Certifying the spin gap of [10]annulene in the Hubbard model

The molecule is C₁₀H₁₀, with the SMILES C1=CC=CC=CC=CC=C1. Its 10 carbons, numbered in that order, have one π orbital each, and the 10 bonds are 1–2–…–10 and 1–10. The Hamiltonian is H = −t Σ hᵢⱼ + U Σ nᵢ↑nᵢ↓, where hᵢⱼ = Σσ (c†ᵢσ cⱼσ + h.c.) hops along a bond. Here t = 1 and U = 1.5, so energies are in units of t.

For 10 π electrons in this finite lattice model, E(S) is the lowest energy with total spin S. Which spin lies lowest, and by how much?

Bounds are rounded outwards (lower ones down, upper ones up). Gaps and percentages come from the rounded numbers.

The Hückel levels are ±2, ±1.618 (twice) and ±0.618 (twice), so 10 free electrons close a shell below a gap of 1.236. Atoms 1, 3, 5, 7 and 9 form one sublattice, against five in the other, so Lieb's theorem gives S = 0, but not the size of the gap. The table has the first four of the six possible spins.

S | multiplets | free electrons | E(S) ≤ (Lanczos vector)
0 | 19,404 | −12.94 | −9.580
1 | 29,700 | −11.71 | −8.687
2 | 12,375 | −10.47 | −7.625
3 | 1,925 | −7.24 | −5.265

The trial states suggest Δ = E(1) − E(0) ≈ 0.893, but a positive lower bound on Δ needs a lower bound on E(1) above −9.580. We minimize ⟨H⟩ over moments for which ⟨A†B⟩ is a positive semidefinite matrix, and verify the dual solution in interval arithmetic. The sector enters as ⟨A†Z⟩ = 0 for Z = Σnᵢ − 10 and the total Sᶻ − S and S⁺, which annihilate a multiplet's top state. Moments are averaged over particle–hole conjugation and the 20 permutations of the atoms that preserve H. Rung 0 draws A and B from 1, cᵢσ, nᵢ, nᵢ↑nᵢ↓, cᵢ↑cᵢ↓ and the spins Sᵢ, and each later rung adds a family, all together with adjoints, spin-rotated images and i ↔ j.

rung | added | moments | seconds | E(0) ≥ | E(1) ≥ | Δ ≥ | Δ ≤
0 | – | 24 and 37 | 0.2 | −12.945 | −11.709 | −2.129 | 4.258
1 | nᵢ↓cᵢ↑ on the 10 atoms | 29 and 47 | 0.2 | −9.856 | −9.182 | 0.398 | 1.169
2 | Sᶻᵢcⱼ↑ + S⁻ᵢcⱼ↓ on the 10 bonds | 44 and 78 | 0.3 | −9.720 | −8.910 | 0.670 | 1.033
3 | Sᶻᵢcₖ↑ + S⁻ᵢcₖ↓ on the 10 pairs i, k two bonds apart | 68 and 126 | 0.5 | −9.679 | −8.896 | 0.684 | 0.992
4 | c†c and cc on all 45 pairs (the D, Q and G conditions) | 159 and 339 | 3.2 | −9.640 | −8.765 | 0.815 | 0.953
5 | nᵢcⱼ↑ on the 10 bonds | 183 and 389 | 3.9 | −9.639 | −8.758 | 0.822 | 0.952
6 | c†ⱼ↓cᵢ↑cᵢ↓ on the 10 bonds | 214 and 453 | 4.5 | −9.617 | −8.746 | 0.834 | 0.930
7 | the spin-½ parts of c†cc, one factor per atom, on the 10 connected triples | 343 and 718 | 15 | −9.602 | −8.725 | 0.855 | 0.915

Rung 1 is the first to prove Δ > 0, and the last bracket is 6.7% as wide as the expected gap. For the other spins, rung 1 without the condition on S⁺ gives E(S) ≥ −7.889 for all S ≥ 2. So the ground state is a singlet, and these bounds put every other spin at least 0.855 higher. The differences of each rung's two lower bounds, 0.674, 0.810, 0.783, 0.875, 0.881, 0.871 and 0.877 from rung 1 on, are only estimates. At rung 7, a rotation-invariant mixture with only ⟨S²⟩ ≥ 2 has 343 moments and gives E(1) ≥ −9.201, a loss of 0.476. Keeping Sᶻ = 1 but dropping the condition on S⁺ gives −8.725, with no loss at these digits.

Some uncertified moments at rung 7, beside the symmetry-averaged trial states', are:

moment | S = 0, optimum | S = 0, trial | S = 1, optimum | S = 1, trial
⟨Sᶻ₁⟩ | 0.000 | 0.000 | 0.100 | 0.100
⟨h₁₂⟩ | 1.252 | 1.255 | 1.125 | 1.128
electrons per orbital at −1.618 | 1.972 | 1.972 | 1.957 | 1.960
electrons per orbital at −0.618 | 1.940 | 1.950 | 1.479 | 1.480
electrons per orbital at 0.618 | 0.060 | 0.050 | 0.521 | 0.520
electrons per orbital at 1.618 | 0.028 | 0.028 | 0.043 | 0.040

For other values of U the first rungs give these lower bounds on Δ.

U | E(0) ≤ | E(1) ≤ | difference | rung 1 | rung 2 | rung 3 | rung 4 | rung 5 | rung 6 | rung 7
1 | −10.614 | −9.598 | 1.016 | 0.665 | 0.857 | 0.863 | 0.975 | 0.978 | 0.986 | 0.998
2 | −8.638 | −7.869 | 0.769 | 0.151 | 0.489 | 0.516 | 0.649 | 0.660 | 0.677 | 0.706
4 | −5.834 | −5.434 | 0.400 | −0.482 | −0.025 | 0.070 | 0.143 | 0.164 | 0.217 | 0.261
8 | −3.314 | −3.115 | 0.199 | −0.587 | −0.208 | −0.056 | −0.046 | −0.033 | 0.012 | 0.049
16 | −1.727 | −1.623 | 0.104 | −0.339 | −0.153 | −0.028 | −0.026 | −0.024 | −0.011 | 0.005